Is Seidl's plan optimal for three electrons with a softened Coulomb repulsion?

On a continuous line, the unit cells from x = 0 to 6 have constant densities ρ = A 0.8, B 0.45, C 0.45, D 0.8, E 0.35, F 0.15. Pairs at distance d repel with w = 1/√(d² + 2.25). V is the least mean repulsion of any plan, a joint distribution of the 3 positions with density ρ.

Bounds on V are rounded outwards (lower ones down, upper ones up), and percentages come from the printed numbers. Numbers after “at least” are rounded down, and those after “within” up, as is the constant κ.

With ∫xρ = 7.4 and ∫x²ρ = 25.70, the mean d² of a pair is at most (25.70 − 54.76/3) ≈ 7.45, which would need a fixed centre of mass. As w is falling and convex in d², V ≥ 0.963.

The running totals of ρ are 0.8, 1.25, 1.7, 2.5, 2.85, 3. Seidl's plan puts particles where they reach t, t + 1 and t + 2, for t uniform in (0, 1), moving linearly through
t | positions | repulsion, at the unrounded positions
0 | 0, 1.44, 3.38 | 1.160
0.25 | 0.31, 2, 3.69 | 1.157
0.5 | 0.63, 2.56, 4 | 1.160
0.7 | 0.88, 3, 4.57 | 1.095
0.8 | 1, 3.13, 4.86 | 1.063
0.85 | 1.11, 3.19, 5 | 1.055
1 | 1.44, 3.38, 6 | 0.948
Integrating over t gives V ≤ 1.114839. The plan would be optimal if w were convex in d, but w is concave below d ≈ 1.06. The tangent at d = 1.91 stays under w down to 0, and using it on that stretch makes w convex and gives V ≥ 1.111582. The two differ because neighbours come within 1.45.

A plan on cell centres becomes a continuous one, with the same distances, when all particles slide together across their cells. This one gives V ≤ 1.156:
probability | cells | d | repulsion, rounded
0.25 | ABD | 1, 3, 2 | 0.555 + 0.298 + 0.400 = 1.253
0.1 | ACD | 2, 3, 1 | 0.400 + 0.298 + 0.555 = 1.253
0.35 | ACE | 2, 4, 2 | 0.400 + 0.234 + 0.400 = 1.034
0.1 | ADD | 3, 3, 0 | 0.298 + 0.298 + 0.667 = 1.263
0.05 | BDD | 2, 2, 0 | 0.400 + 0.400 + 0.667 = 1.467
0.15 | BDF | 2, 4, 2 | 0.400 + 0.234 + 0.400 = 1.034

For a lower bound, take any plan and round each coordinate up or down at random, independently and without bias, to a mesh of spacing h. That adds a variance of h²/6 on average, so if w″ ≤ κ the repulsion rises by at most κh²/6 for each pair, or κh²/2 in all. Here w″ peaks at d² = 3.375, and κ = 0.06 suffices. Whatever the plan, each cell's weight goes equally to its ends, giving node occupations m. So for any potential u on the nodes, the rounded plan costs at least the mesh bound, Σmu + min(repulsion − Σu), minimized over all their configurations. For h = 1, with an optimal u rounded:
x = 0, 1, 2, 3, 4, 5, 6: m = 0.4, 0.625, 0.45, 0.625, 0.575, 0.25, 0.075; u = 0.358, 0.577, 0.577, 0.577, 0.363, 0.144, 0
Rounded down, Σmu is 1.3688 and the minimum is −0.2644, with particles at 1, 1 and 3.

Finer meshes, with upper bounds from sliding plans across cells of side h (the best of which stands for V in gap/V), give
h | nodes | mesh bound | κh²/2, rounded up | V ≥ | V ≤ | gap/V | time
1 | 7 | 1.104 | 0.030 | 1.074 | 1.156 | 7.4% | <0.01 s
1/2 | 13 | 1.1148 | 0.0075 | 1.1073 | 1.1230 | 1.4% | <0.01 s
1/4 | 25 | 1.1142 | 0.0019 | 1.1123 | 1.1175 | 0.47% | 0.01 s
1/8 | 49 | 1.11478 | 0.00047 | 1.11431 | 1.11527 | 0.086% | 0.03 s
1/16 | 97 | 1.114828 | 0.000118 | 1.114710 | 1.114918 | 0.019% | 0.09 s
1/32 | 193 | 1.114804 | 0.000030 | 1.114774 | 1.114850 | 0.0068% | 0.6 s

The best of these bounds are 1.114774 ≤ V ≤ 1.114839, so Seidl's plan is within 0.0059%, but not proved optimal. Changing the range in w = 1/√(d² + s), and taking the better of the mesh h = 1/16 and the bounds from Seidl's plan:
s | V ≥ | V ≤ | Seidl's plan | which is
0.25 | 1.3635 | 1.3636 | 1.3636 | optimal, as the tangent at d = 0.64 leaves w unchanged at all its distances
1 | 1.2492 | 1.2493 | 1.2493 | optimal, as the tangent at d = 1.28 leaves w unchanged at all its distances
6.25 | 0.87251 | 0.87261 | 0.87813 | too high by at least 0.63%
20.25 | 0.58002 | 0.58006 | 0.58597 | too high by at least 1.0%